E⊗e Jahn–Teller model with spin–orbit splitting and split frequencies: bounds on ⟨b†b⟩

A doublet (σz = ±1, σ₊ = σ₋† = |↑⟩⟨↓|) couples to the two circular components a and b of an untruncated vibration. In units of a's quantum,
H = a†a + 2b†b + 0.25σz + 0.8(aσ₊ + a†σ₋) + 0.8(b†σ₊ + bσ₋).
Enclose ⟨b†b⟩ in the lowest of the states that H connects to |0,0,↓⟩ (no quanta in a, none in b).

Bounds are rounded outwards (lower ones down, upper ones up), and pivots are rounded down. Widths come from the printed numbers.

aσ₊ annihilates |0,0,↓⟩, and b†σ₊ and a†σ₋ alternately generate |0,0,↓⟩, |0,1,↑⟩, |1,1,↓⟩, |1,2,↑⟩, |2,2,↓⟩, …. In this chain d(n) = ⟨n|H|n⟩ and β(n) = ⟨n−1|H|n⟩², counting sites from 0.
|j,j,↓⟩: d(2j) = j + 2j − 0.25 = 3j − 0.25, β(2j) = 0.64j.
|j,j+1,↑⟩: d(2j+1) = j + 2(j+1) + 0.25 = 3j + 2.25, β(2j+1) = 0.64(j+1).
Thus d = −0.25, 2.25, 2.75, 5.25, 5.75, 8.25, 8.75, 11.25, … and β = 0, 0.64, 0.64, 1.28, 1.28, 1.92, 1.92, 2.56, ….

The lowest state is a trial state for H + εb†b, whose lowest level therefore obeys E(ε) ≤ E(0) + ε⟨b†b⟩. So E(0) is needed from above, and E(±ε) from below. The state ψ = (200, −63, 17, −3) has Σψ² = 44267 and Σdψ² = −10000 + 8930.25 + 794.75 + 47.25 = −227.75, and the links subtract 2(12600√0.64 + 1071√0.64 + 51√1.28) ≥ 21988.9, so ⟨H⟩ ≤ (−227.75 − 21988.9)/44267 ≤ −0.5018. Its own value of b†b, (3969 + 289 + 18)/44267 ≈ 0.0966, is no bound.

For ε = 0.05, d(2j) = 3.05j − 0.25 and d(2j+1) = 3.05j + 2.3. For any weight q > 0, a link can lower the energy by at most qψ(n)² + (β/q)ψ(n−1)², by a completed square. So H ≥ diag R, with R(n) = d(n) − q(n) − β(n+1)/q(n+1) and q(0) = 0. The weights q(2j) = 2.5j and q(2j+1) = 2.5(j+1) give
R(2j) = 3.05j − 0.25 − 2.5j − 0.256 = 0.55j − 0.506,
R(2j+1) = 3.05j + 2.3 − 2.5(j+1) − 0.256 = 0.55j − 0.456.
Beyond site 3, R(n) ≥ R(4) = 0.594 ≥ x = −0.4974, so there the pivots of H − x, eliminated inwards by p(n) = d(n) − x − β(n+1)/p(n+1), are at least q(n). From q(4) = 5, rounding down:
p(3): 5.8474 − 1.28/5 → 5.5914
p(2): 3.2974 − 1.28/5.5914 → 3.0684
p(1): 2.7974 − 0.64/3.0684 → 2.5888
p(0): 0.2474 − 0.64/2.5888 → 0.0001
All are positive, so E(0.05) ≥ −0.4974.

For ε = −0.05, d(2j) = 2.95j − 0.25 and d(2j+1) = 2.95j + 2.2. The same q gives R(2j) = 0.45j − 0.506 and R(2j+1) = 0.45j − 0.556. Beyond site 3, R(n) ≥ R(5) = 0.344 ≥ x = −0.507, and from q(4) = 5:
p(3): 5.657 − 1.28/5 → 5.401
p(2): 3.207 − 1.28/5.401 → 2.97
p(1): 2.707 − 0.64/2.97 → 2.4915
p(0): 0.257 − 0.64/2.4915 → 0.0001
So E(−0.05) ≥ −0.507.

Hence ⟨b†b⟩ ≥ (−0.4974 + 0.5018)/0.05 = 0.088 and ⟨b†b⟩ ≤ (−0.5018 + 0.507)/0.05 = 0.104. With more digits in the energies, and ⟨b†b⟩ ≈ 0.0965 as the scale:
last site kept | ε | lower | upper | width/⟨b†b⟩
1 | ±0.1 | −0.13 | 0.32 | 4.7
1 | ±0.01 | −2.10 | 2.29 | 45
1 | ±0.001 | −21.9 | 22.1 | 456
3 | ±0.1 | 0.0923 | 0.1009 | 0.089
3 | ±0.01 | 0.089 | 0.104 | 0.16
3 | ±0.001 | 0.03 | 0.17 | 1.5
7 | ±0.1 | 0.0930 | 0.1002 | 0.075
7 | ±0.01 | 0.09612 | 0.09684 | 0.0075
7 | ±0.001 | 0.096444 | 0.096516 | 7.5e-4

The curvature −E″(0) ≈ 0.071 adds about 0.071|ε| to the width at small ε, while errors in the energies are divided by |ε|. From the row with last site 7 and ε = ±0.001, 0.096444 ≤ ⟨b†b⟩ ≤ 0.096516.